Ground-state phase diagram of the Ising model on the checkerboard lattice

The infinite checkerboard lattice consists of the integer points (x, y) with x + y odd, with metric R² = x² + y². Only symmetries that also keep the grid of points with x and y both even count. Each site has a spin σ = ±1, and H = Σ J σᵢσⱼ − Σ h σᵢ, counting each pair once, with couplings labelled by symmetry class.

class | R² | example | pairs per site
1 | 2 | (1,0) to (0,1) | 2
2 | 4 | (−1,0) to (1,0) | 1

Bound the ground-state energy per site, E₀, for all real J₁, J₂ and h.

With spatial averages M = ⟨σ⟩ and C = ⟨σᵢσⱼ⟩, the energy per site is E = −hM + 2J₁C₁ + J₂C₂. An inequality that holds in every state of a small cluster can be averaged over all the cluster's symmetry images. That makes it a linear constraint on these moments in any configuration, periodic or not. Below, a, b, c, … are the values on a cluster's sites, in order, and brackets give the classes of their pairs. A star marks the image under reversal of all spins.

On the pair a (−1,0), b (1,0) [in class 2], L₁ = ⟨(1−a)(1−b)⟩ = 1 − 2M + C₂ ≥ 0.
On (1,0), (0,1) [in class 1], L₂ = ⟨(1−a)(1−b)⟩ = 1 − 2M + C₁ ≥ 0.
On the right triangle a (−1,0), b (1,0), c (0,1) [ac, bc in class 1; ab in 2], ⟨(a+b−c)²⟩ = 3 − 4C₁ + 2C₂ ≥ 1, as the sum is odd, so L₃ = 1 − 2C₁ + C₂ ≥ 0.
On the square a (0,−1), b (−1,0), c (1,0), d (0,1) [ab, ac, bd, cd in 1; ad, bc in 2], ⟨(a+b+c+d−1)²⟩ = 5 − 8M + 8C₁ + 4C₂ ≥ 1, so L₄ = 1 − 2M + 2C₁ + C₂ ≥ 0.

These and their starred images, with the obvious 1 − C₂ ≥ 0, enclose a polytope with 6 vertices, listed here up to reversal. As E is linear, its least value at a vertex bounds E₀ from below.

vertex | k with Lₖ = 0 | M | C₁ | C₂ | E
I | 1, 2, 3 | 1 | 1 | 1 | 2J₁ + J₂ − h
II | 2, 2*, 4, 4* | 0 | −1 | 1 | J₂ − 2J₁
III | 1, 2, 4 | 1/2 | 0 | 0 | −h/2
IV | 1, 1*, 3, 4, 4* | 0 | 0 | −1 | −J₂

Periodic structures realize these:
I: σ = +1 everywhere.
II: σ = −1 only where x ≡ 0 mod 2 (2-site cell).
III: σ = −1 only at (1,0), with periods (2,2), (2,−2) (4-site √2×√2 cell).
IV: σ = −1 only where x + y ≡ 1 mod 4 (4-site √2×√2 cell).

As all 6 are realized, the bound is always exact. A realized vertex is a ground state wherever no adjacent vertex (in brackets) is lower:
I: h ≥ 0 (I*), h ≥ 4J₁ (II), h ≥ 4J₁ + 2J₂ (III), h ≥ 2J₁ + 2J₂ (IV).
II: 4J₁ ≥ h (I), 4J₁ + h ≥ 0 (I*), 4J₁ ≥ 2J₂ + h (III), 4J₁ + h ≥ 2J₂ (III*), J₁ ≥ J₂ (IV).
III: 4J₁ + 2J₂ ≥ h (I), 2J₂ + h ≥ 4J₁ (II), h ≥ 2J₂ (IV).
IV: 2J₁ + 2J₂ ≥ h (I), 2J₁ + 2J₂ + h ≥ 0 (I*), J₂ ≥ J₁ (II), 2J₂ ≥ h (III), 2J₂ + h ≥ 0 (III*).

The last table starts from the box in which each moment has its own range, and admits the Lₖ by cluster size. It counts the region's vertices and those that a structure realizes. The searches whose results were kept took under 0.01 s, with candidate clusters and inequalities already listed.

inequalities | vertices | realized | relative volume
none | 8 | 2 | 4.80
up to 2 sites | 5 | 3 | 1.60
up to 3 sites | 5 | 4 | 1.20
up to 4 sites | 6 | 6 | 1.00